Exactly solvable pieces for the mixed-spin (1/2, 3/2) Heisenberg model on the pendant-spin sodalite net, J = (1, 1)

Spins 1/2 (A sites) and 3/2 (B sites) sit on the infinite sodalite net with one extra site hanging from every site. Its 3D cell has twelve sites (A1 to A6, B1 to B6), and A4(0,0,−1) is A4 shifted by (0,0,−1) cells. Each cell's 18 bonds form two symmetry classes:
class 1, J₁ = 1: A1–A2, A1–A3, A1–A4(0,0,−1), A1–A6(0,1,0), A2–A3(−1,0,0), A2–A4, A2–A5(0,1,0), A3–A5(0,0,−1), A3–A6, A4–A5, A4–A6(−1,0,0), A5–A6 (making a connected net)
class 2, J₂ = 1: A1–B1, A2–B2, A3–B4, A4–B3, A5–B5, A6–B6 (to the pendant sites, making dimers)
H = Σ J Sᵢ·Sⱼ counts each bond once, with ħ = 1. Bound the ground-state energy per site, e.

Decimal bounds are rounded outwards (lower ones down, upper ones up). Gaps and percentages come from the printed numbers.

Let cₖ be the mean of ⟨S·S⟩ over class k. The classes have 1 and 1/2 bonds per site, so e = c₁ + (1/2)c₂. An operator inequality on a small piece, averaged over its symmetry copies, constrains c₁ and c₂ in any state. Minimizing e under such constraints gives a lower bound. A piece's sites are numbered as listed, and a sum of spins shares its letter with its quantum number.

Single bonds allow −3/4 ≤ c₁ ≤ 1/4 for spins 1/2 and 1/2 and −5/4 ≤ c₂ ≤ 3/4 for spins 1/2 and 3/2, so e ≥ −11/8, with the optimum c = (−3/4, −5/4).

Stars.
(a) On the three-arm star {A1, A2, A3, B1}, K = S₂+S₃+S₄ and T = S₁+K give S₁·K = (1/2)T(T+1) − (1/2)K(K+1) − 3/8, with minimum −7/4 at (K, T) = (5/2, 2) (next −5/4 at (3/2, 1), then −3/4 at (1/2, 0)). Its bonds 1–2, 1–3 (class 1) and 1–4 (class 2) give 2c₁ + c₂ ≥ −7/4, which the last optimum's −11/4 violates.
By (a), e = (1/2)(2c₁ + c₂) ≥ −7/8, now at c = (−1/4, −5/4).

Complete multipartite pieces.
(b) On the square {A1, A5(0,1,0), A2, A6(0,1,0)} (opposite corners first), K = S₁+S₂, L = S₃+S₄ and T = K+L give K·L = (1/2)T(T+1) − (1/2)L(L+1) − (1/2)K(K+1), with minimum −2 at (K, L, T) = (1, 1, 0) (next −1 at (1, 1, 1)). Its four bonds of class 1 give 4c₁ ≥ −2, which the last optimum's −1 satisfies.
They gain nothing, as c = (−1/4, −5/4) still satisfies the one inequality kept for these pieces.

Trial states give upper bounds.
Put A2, A3, A5, B1, B3 and B6 down and A1, A4, A6, B2, B4 and B5 up, reversing with each step along the first, second or third axis. Then 12 of 12 and 6 of 6 bonds are antiparallel, so c = (−1/4, −3/4) and e ≤ −5/8 = −0.625.
On each antiparallel bond, with i up and j down, now apply exp(−2iθ SˣᵢSʸⱼ), and write s = sin θ, u = cos θ. These gates commute, and a partner of spin S shortens a site's mean spin by u^(2S). Summing 2S over a site's partners gives m = 7 (A1, A2, A3, A4, A5, A6) and 1 (B1, B2, B3, B4, B5, B6). With g = uᵐ⁻¹, a gated bond's ⟨S·S⟩ is multiplied by gᵢgⱼ + s(gᵢ + gⱼ):
  c₁ = −(1/4)u¹² − (1/2)su⁶
  c₂ = −(3/4)u⁶ − (3/4)s − (3/4)su⁶
At s = 0.21, c ≈ (−0.2824, −0.9502) and e ≤ −0.7575.
Or isolate the bonds {A1, B1}, {A2, B2}, {A3, B4}, {A4, B3}, {A5, B5} and {A6, B6}, repeated in every cell. Rotation-averaged ground states make all other bonds vanish. So e ≤ (−6 × 5/4)/12 = −5/8 = −0.625.

Each row keeps the pieces above it, except in the last column. Gaps run from the exact fractions above to the −0.7575 of the gated state, relative to its magnitude.
pieces added | inequalities kept for these pieces (the strongest for each left side) | e ≥ | gap | e ≥ from these and single bonds
single bonds | 4 | −1.3750 | 82% | −1.3750
stars | 5 | −0.8750 | 16% | −0.8750
complete multipartite pieces | 1 | −0.8750 | 16% | −1.1250
The last column also rests on:
  for complete multipartite pieces, e = (1/2)c₂ + (1/4)(4c₁) ≥ −5/8 − 1/2 = −9/8
Of the inequalities kept in all rows together, four aren't printed above, as no bound in the table needs them.

So −0.8750 ≤ e ≤ −0.7575. With e ≤ −0.7575, the inequalities above force −0.500 ≤ c₁ ≤ −0.132; c₂ ≤ −0.515.

Varying J₂ alone also uses:
  4c₁ ≥ −3/2, from equal weights on the four-arm star {A1, A2, A3, A4(0,0,−1), A6(0,1,0)}
  4c₁ + c₂ ≥ −9/4, from equal weights on the five-arm star {A1, A2, A3, A4(0,0,−1), A6(0,1,0), B1}
The bound is then a broken line:
J₂ | optimal c | e ≥
0 to 1/2 | (−3/8, −3/4) | −3/8 − (3/8)J₂
1/2 to 2 | (−1/4, −5/4) | −1/4 − (5/8)J₂